Zero-point energy of HMgCl with the exact kinetic energy

In HMgCl, let ρ₁ and ρ₂ be the vectors from the central Mg to H and Cl, in units of 1.681 and 2.195 Å, and θ the angle between them. Put uᵢ = 1/|ρᵢ|, zᵢ = 1 − uᵢ and d = cos θ + 1. With the commonest isotopes and the centre of mass removed, in cm⁻¹,

H = −5.919∇₁² − 0.1001∇₂² − (0.4987∇₁ + 0.3819∇₂)² + V₁ + V₂ + (5.919u₁² + 0.1001u₂²)(1130d + 1440d²) + W,
V₁ = 114000z₁² + 10000z₁³ + 10000z₁⁶,
V₂ = 233000z₂² − 316000z₂³ + 10000000z₂⁶,
W = 7300z₁z₂.

The potential was fitted to B3LYP/def2-TZVPP gradients near equilibrium, except for the sixth powers, which were added to keep each Vᵢ above most of its quadratic term. The rounded numbers define H. Bound the lowest of its levels E₀ ≤ E₁ ≤ … with zero angular momentum. All claims are about this model, not about experiment.

Bounds, including any figure marked "at least", are rounded outwards (lower ones down, upper ones up), and the coefficients of inequalities in the safe direction. Gaps and percentages come from the printed bounds.

Three steps lead to a solvable operator below H. The term with the sum of gradients is the central Mg atom's kinetic energy, which is nonnegative and is dropped. By Sturm's theorem V₁ ≥ 109000z₁² and V₂ ≥ 185000z₂². And completing squares, 7300z₁z₂ ≥ −1150z₁² − 11600z₂².

At zero angular momentum ψ depends only on the lengths ρᵢ and on c = cos θ, and on ρ₁ρ₂ψ each −∇ᵢ² acts as −∂²/∂ρᵢ² + uᵢ²L², with L² = −∂_c(1 − c²)∂_c. What is left therefore separates, since both bonds see the same angular operator L² + 1130d + 1440d². Its lowest levels λ are at least 48.23 and 149.09, as found in Legendre polynomials with the potential among high degrees replaced by its minimum.

Each bond is then a Kratzer problem k(−∂²/∂ρ² + λu²) + Dz², with levels D(1 − g/n²) for g = D/k and n = v + ½ + √(g + λ + ¼), v = 0, 1, …. For Mg–H, k = 5.919 and D = 109000 − 1150 = 107850, so g ≈ 18221.0 and the lowest has n − √g ≈ 0.679456 and an energy of at least 1077.59. For Mg–Cl, k = 0.1001 and D = 185000 − 11600 = 173400, so g ≈ 1732270 and the lowest has n − √g ≈ 0.518417 and an energy of at least 136.51. Adding the two bonds' energies at the same λ, for quanta (v₁, v₂, angular), gives E₀ ≥ 1214.1 from (0, 0, 0), E₁ ≥ 1476.99 from (0, 1, 0), E₂ ≥ 1739.27 from (0, 2, 0) and E₃ ≥ 1808.26 from (0, 0, 1) (300 ms).

That bound on E₀ is 162.6 under the best upper bound below, or 12% of E₀. In the best trial state below (uncertified), the central atom's kinetic energy accounts for 100.9 of it, the lowered stretching curves for 42.9 and the cross terms for 9.6; the other 9.2 is gained by relaxing the state.

Now take ρ₁^136.3 exp(−136ρ₁) ρ₂^974 exp(−973ρ₂) (1 − cos θ)^44 times a polynomial in ρ₁, ρ₂ and cos θ. All integrals are rational multiples of its norm (2.6 s). The Ritz energy ε is an upper bound, and with E₁ ≥ 1476.99 and the variance σ², Temple's lower bound is ε − σ²/(1476.99 − ε), provided that the denominator is positive.

degree | functions | ε | σ² | Temple's bound | gap/E₀
0 | 1 | 1380.1 | 6482 | 1313.1 | 4.9%
2 | 10 | 1376.8 | 170.8 | 1375.0 | 0.13%
4 | 35 | 1376.714 | 3.621 | 1376.676 | 0.0028%
6 | 84 | 1376.71209 | 0.03154 | 1376.71177 | 2.3×10⁻⁵%
8 | 165 | 1376.71209 | 0.0002444 | 1376.71208 | 7.3×10⁻⁷%

So 1376.71208 ≤ E₀ ≤ 1376.71209 for HMgCl. The harmonic frequencies of this H are 1677.05, 472.89, 304.02 and 304.02, and half their sum, 1378.99, is too high by at least 2.2. The best state has ⟨z₁⟩ = 0.00934, ⟨z₂⟩ = 0.00197 and ⟨d⟩ = 0.021, uncertified.

Gaps and ratios use the printed bounds unless stated. Intermediate decimals and uncertified values are each rounded from full precision. The final lower bound is the row of degree 8.